Weighted clusters for the SU(4) Heisenberg model on the staggered dimer square lattice, J = (0.5, 1, 0.3)

SU(4) spins, each with four colours, sit on the infinite staggered dimer square lattice. Its 2D cell has two sites (A1, A2), and A2(−1,1) is A2 shifted by (−1,1) cells. Each cell's four bonds form three symmetry classes:
class 1, J₁ = 0.5: A1–A2 (making dimers)
class 2, J₂ = 1: A1–A2(−1,1) (making dimers)
class 3, J₃ = 0.3: A1–A2(−1,0), A1–A2(0,1) (making chains)
H = Σ J Pᵢⱼ counts each bond once. Pᵢⱼ swaps two sites' colours. Bound the ground-state energy per site, e.

Bounds are rounded outwards (lower ones down, upper ones up). Unless stated otherwise, gaps and percentages come from the printed numbers.

Let p₁, p₂, p₃ be the means of ⟨P⟩ over each class. Then e = 0.25 p₁ + 0.5 p₂ + 0.3 p₃. The contents of Young diagrams with at most four rows show p₁ ≥ −1 on a bond, p₂ ≥ −1 on a bond and p₁ + p₂ + 2p₃ ≥ −3 on a four-arm star (A1, A2, A2(−1,0), A2(0,1), A2(−1,1)). Multiplying by 0.1, 0.35 and 0.15 and summing gives e ≥ −0.9000.

Any state bounds e from above. These repeat a unit along the given cell vectors, perhaps with commuting or disjoint gates on top, so that interval arithmetic can evaluate them on the infinite lattice.
optimized unit | repeated by | e ≤
two unentangled spins | (1,0) (0,1) | 10⁻⁶
one 8-site cluster | (2,0) (0,2) | −0.5346
one 8-site cluster joined by three 2-site gates | (2,−2) (1,1) | −0.5495

For Anderson's cluster bound, spread one cell's total couplings, 0.5 for p₁, 1 for p₂ and 0.6 for p₃, over the matching terms in a cluster, to make an operator W. Averaged over its symmetry copies, ⟨W⟩ = 2e in the ground state, so e ≥ λ/2 for its lowest eigenvalue λ. The weights can be tuned, and other terms added with weights that cancel over equivalent places, since neither changes that average. These are four of 28 clusters tried with tuned weights, each the best trade-off of bound and simplicity in its size range, except III, picked as a weaker contrast:
I, a square with two of its eight neighbours: A1, A2, A1(1,0), A2(0,1), A1(1,−1), A2(−1,1)
II, a class-1 bond with its six neighbours: A1, A2, A1(1,−1), A2(−1,1), A1(1,0), A1(0,−1), A2(−1,0), A2(0,1)
III, a class-1 bond with two of its six neighbours and four further sites: A1, A2, A1(1,−1), A2(−1,1), A1(−1,0), A1(0,1), A2(1,0), A2(0,−1)
IV, a class-1 bond with its six neighbours and two further sites: A1, A2, A1(1,−1), A2(−1,1), A1(−1,1), A2(1,−1), A1(1,0), A1(0,−1), A2(−1,0), A2(0,1)

The table has certified lower bounds on e, with the number of free weights in brackets. The gap is from a row's best bound to the best trial state's energy, relative to 0.8120, that state's depth below the infinite-temperature energy 0.2625.
cluster | sites | bonds by class | equal weights | tuned weights | added pair terms | added three-site terms | gap | seconds
I | 6 | 1+3+2 | −0.7787 | −0.7759 (1) | −0.7755 (2) | −0.7755 (4) | 28% | 0.3
II | 8 | 1+4+4 | −0.7279 | −0.7212 (1) | −0.7176 (2) | −0.7156 (4) | 20% | 0.8
III | 8 | 1+2+4 | −0.8772 | none free | none free | none free | 40% | 0.1
IV | 10 | 3+4+4 | −0.7460 | −0.6903 (2) | −0.6770 (4) | not run | 16% | 5
On IV, tuned weights close 28% of the gap from −0.7460 and added pair terms 6.8%. The 6 sites of I beat the 8 of III by 0.1017.

Number the sites of IV from 1 to 10. Each row's terms share its weight evenly.
for | terms | equal weight | mean in a ground state of that W | tuned weight
p₁ | 1–2 | 1/6 | −0.082 | 0.38
p₁ | 3–6, 4–5 | 1/3 | −0.916 | 0.12
p₂ | 1–4, 2–3 | 0.5 | −0.808 | 0.63
p₂ | 7–10, 8–9 | 0.5 | −0.913 | 0.37
p₃ | 1–9, 1–10, 2–7, 2–8 | 0.6 | −0.521 | 0.6
Equal weights let p₁ be −0.916 on 3–6 but −0.082 on the equivalent 1–2. Tuning gives these two terms the weights 0.060 and 0.38, and both means become −0.610 in a mixture of the tuned W's lowest states. For the Young diagrams [3,3,2,2], [4,4,1,1], [4,2,2,2], [4,3,2,1], [3,3,3,1], W's lowest levels are −1.3805, −1.3784, −1.3684, −1.3617, −1.3595, and no other sector goes below the least of them. With these rounded weights, interval Cholesky factorization proves W ≥ −1.3805, so e ≥ −0.6903.

That optimum still tells apart operators that the lattice makes equivalent. Added terms equalize the sets (a) and (b) in turn.
set | added terms | mean just before its turn | weight
(a) | P on 1–7, 1–8, 2–9, 2–10 | 0.155 | 0.127
(a) | P on 3–7, 3–8, 4–9, 4–10 | −0.185 | −0.127
(b) | P on 1–3, 2–4 | −0.259 | −0.087
(b) | P on 1–5, 2–6 | −0.112 | 0.087
The five earlier weights are now 0.47, 0.03, 0.904, 0.096, 0.6. With this rounding, W ≥ −1.3540, so e ≥ −0.6770, a gain of 0.0133. With unrounded weights, the two steps bring 72% and 28% of the gain.

So −0.6770 ≤ e ≤ −0.5495, which is 0.5495 to 0.6770 below the unentangled state's 0. Diagonalizing 8 sites with periods (2,0) (0,2) gives an uncertified −0.6911, which the lower bound rules out for the infinite lattice.
uncertified mean | optimum of cluster IV | best trial state | difference × coefficient in e
p₁ | −0.6435 | −0.5159 | 0.0319
p₂ | −0.8218 | −0.8902 | −0.0342
p₃ | −0.3505 | 0.0818 | 0.1297
The last column adds up to 0.1274, which differs from cluster IV's gap of 0.1275 owing to rounding.

Retuning cluster II, without added terms, at other values of J₁ gives these bounds, beside its uncertified means:
J₁ | e ≥ | p₁ | p₂ | p₃
−0.1 | −0.6992 | 0.67 | −0.96 | −0.62
0.1 | −0.6538 | 0.15 | −0.95 | −0.63
0.3 | −0.6561 | −0.25 | −0.86 | −0.63
0.7 | −0.8142 | −0.94 | −0.95 | −0.03
0.9 | −0.9095 | −0.96 | −0.96 | 0.003
1.3 | −1.1035 | −0.98 | −0.96 | 0.05
Used as a trial state at another J₁, the original ground state has energy e + (0.5 p₁)(J₁ − 0.5), which can't be below that row's bound. Since e ≤ −0.5495, J₁ = −0.1 gives p₁ ≤ (−0.6992 + 0.5495)/(−0.3) ≤ 0.499.